Bounds on the charge gap of biphenylene in the Pariser–Parr–Pople model

The molecule is C₁₂H₈, with the SMILES C1=CC=C2C(=C1)C1=CC=CC=C21. Its 12 carbons, numbered in that order, have one π orbital each, and the 14 bonds are 1–2–3–4–5–6, 7–8–9–10–11–12, 1–6, 4–12, 5–7 and 7–12. The Hamiltonian is H = −t Σ hᵢⱼ + U Σ nᵢ↑nᵢ↓ + Σ Vᵢⱼ(nᵢ − 1)(nⱼ − 1), where hᵢⱼ = Σσ (c†ᵢσ cⱼσ + h.c.) hops along a bond. Here t = 2.4 eV and U = 11.26 eV. The geometry is idealized as flat, with bonds of 1.4 Å and regular rings. The last sum has each pair of atoms once. At r Å apart, Vᵢⱼ is Ohno's form U/√(1 + (Ur/14.4)²) rounded to 0.01 eV, which at the shortest distances gives 7.59 eV at 1.40 Å, 6.11 eV at 1.98 Å and 5.25 eV at 2.425 Å.

E(N) is the lowest energy of this finite lattice model with N π electrons and any spin. We bound Δ = E(13) + E(11) − 2E(12), the model's ionization energy less its electron affinity.

Bounds are rounded outwards (lower ones down, upper ones up). Differences and percentages come from the printed numbers.

The Hückel levels are ±6.0770, ±4.3247, ±3.2335, ±2.9928, ±2.1105 and ±1.0681 eV, so 12 free electrons close a shell below a gap of 2.1362 eV. Atom by atom, the frontier orbitals are (0.30, 0.30, −0.16, −0.37, −0.37, −0.16, 0.37, 0.16, −0.30, −0.30, 0.16, 0.37) at −1.0681 eV and (0.30, −0.30, −0.16, 0.37, −0.37, 0.16, −0.37, 0.16, 0.30, −0.30, −0.16, 0.37) at 1.0681 eV. The interaction alone is least for occupations such as 111111111110, 111111111111 and 211111111111, with 11, 12 and 13 electrons. The graph is bipartite, so particle–hole symmetry gives E(13) = E(11) + 11.26 eV.

energy | N = 11 | N = 12 | N = 13 | second difference
free electrons | −38.5451 | −39.6132 | −38.5451 | 2.1362
least interaction energy | 0 | 0 | 11.26 | 11.26
best determinant found (upper bounds) | −29.130 | −27.291 | −17.870 | 7.582
Lanczos vector (upper bounds) | −30.693 | −29.003 | −19.433 | 7.880

The Lanczos vectors have spins 1/2, 0 and 1/2. To prove Δ > 0, lower bounds on E(11) and E(13) must add up to more than 2×(−29.003) = −58.006 eV. For each N we minimize ⟨H⟩ over moments for which ⟨A†B⟩ is a positive semidefinite matrix and ⟨A†(Σnᵢ − N)⟩ = 0, averaging over the four permutations of the atoms that preserve H, and verify the dual solution in interval arithmetic. For N = 11 and 13 every multiplet has a member with total Sᶻ = ½, so that is fixed too. Rung 0 draws A and B from 1, cᵢσ, nᵢ, nᵢ↑nᵢ↓, cᵢ↑cᵢ↓ and the spins Sᵢ, and each later rung adds a family, all together with adjoints, spin-rotated images and i ↔ j.

rung | added | most moments | seconds | E(11) ≥ | E(12) ≥ | E(13) ≥ | Δ ≥ | Δ ≤
0 | – | 255 | 0.5 | −40.705 | −39.614 | −29.445 | −12.144 | 29.102
1 | nᵢ↓cᵢ↑ on the 12 atoms | 363 | 0.7 | −37.004 | −34.971 | −25.744 | −4.742 | 19.816
2 | c†ᵢσ cⱼσ′ and cᵢσ cⱼσ′ on the 14 bonds | 1123 | 8.5 | −33.290 | −31.293 | −22.030 | 2.686 | 12.460
3 | Sᶻᵢcⱼ↑ + S⁻ᵢcⱼ↓ on the 14 bonds | 1563 | 13 | −32.842 | −30.802 | −21.582 | 3.582 | 11.478
4 | nᵢcⱼ↑ on the 14 bonds | 2304 | 33 | −32.192 | −30.126 | −20.932 | 4.882 | 10.126
5 | c†ⱼ↓cᵢ↑cᵢ↓ on the 14 bonds | 3319 | 77 | −32.013 | −29.936 | −20.753 | 5.240 | 9.746

Rung 2 is the first to prove Δ > 0. By the last, 12 electrons are favoured over both 11 and 13 for every chemical potential between −29.003 + 32.013 = 3.010 and −20.753 + 29.003 = 8.250 eV. From rung 2 on, the interaction provably widens the free gap of 2.1362 eV. The last brackets on the three energies are 1.320, 0.933 and 1.320 eV wide, which makes that on Δ 4.506 eV wide, or 57% of the trial states' |Δ|.

Rung 4 gives these bounds when it is told less about the sector.

rung 4 with | E(11) ≥ | E(12) ≥ | E(13) ≥ | Δ ≥ | Δ ≤
no condition on Sᶻ | −32.478 | −30.126 | −21.218 | 4.310 | 10.126
only ⟨Σnᵢ⟩ = N | −32.478 | −30.126 | −21.218 | 4.310 | 10.126

These are some of the last rung's uncertified moments, with the symmetry-averaged trial states' in brackets.

moment | N = 11 | N = 12 | N = 13
⟨n₁⟩ | 0.892 (0.883) | 1.000 (1.000) | 1.108 (1.117)
⟨n₃⟩ | 0.917 (0.945) | 1.000 (1.000) | 1.083 (1.055)
⟨n₄⟩ | 0.941 (0.922) | 1.000 (1.000) | 1.059 (1.078)
Σ⟨nᵢ↑nᵢ↓⟩ | 1.823 (2.013) | 2.298 (2.417) | 2.823 (3.013)

For the plain Hubbard model on the same graph, in units of t, rung 4 gives:

model | E(11) | E(12) | E(13) | Δ ≥ | trial Δ | Δ ≤
Hubbard, U = 1t | [−13.829, −13.741] | [−13.770, −13.703] | [−12.829, −12.741] | 0.748 | 0.924 | 1.058
Hubbard, U = 2t | [−12.063, −11.784] | [−11.519, −11.307] | [−10.063, −9.784] | 0.488 | 1.046 | 1.470
Hubbard, U = 4t | [−9.618, −8.909] | [−8.265, −7.782] | [−5.618, −4.909] | 0.328 | 1.746 | 2.712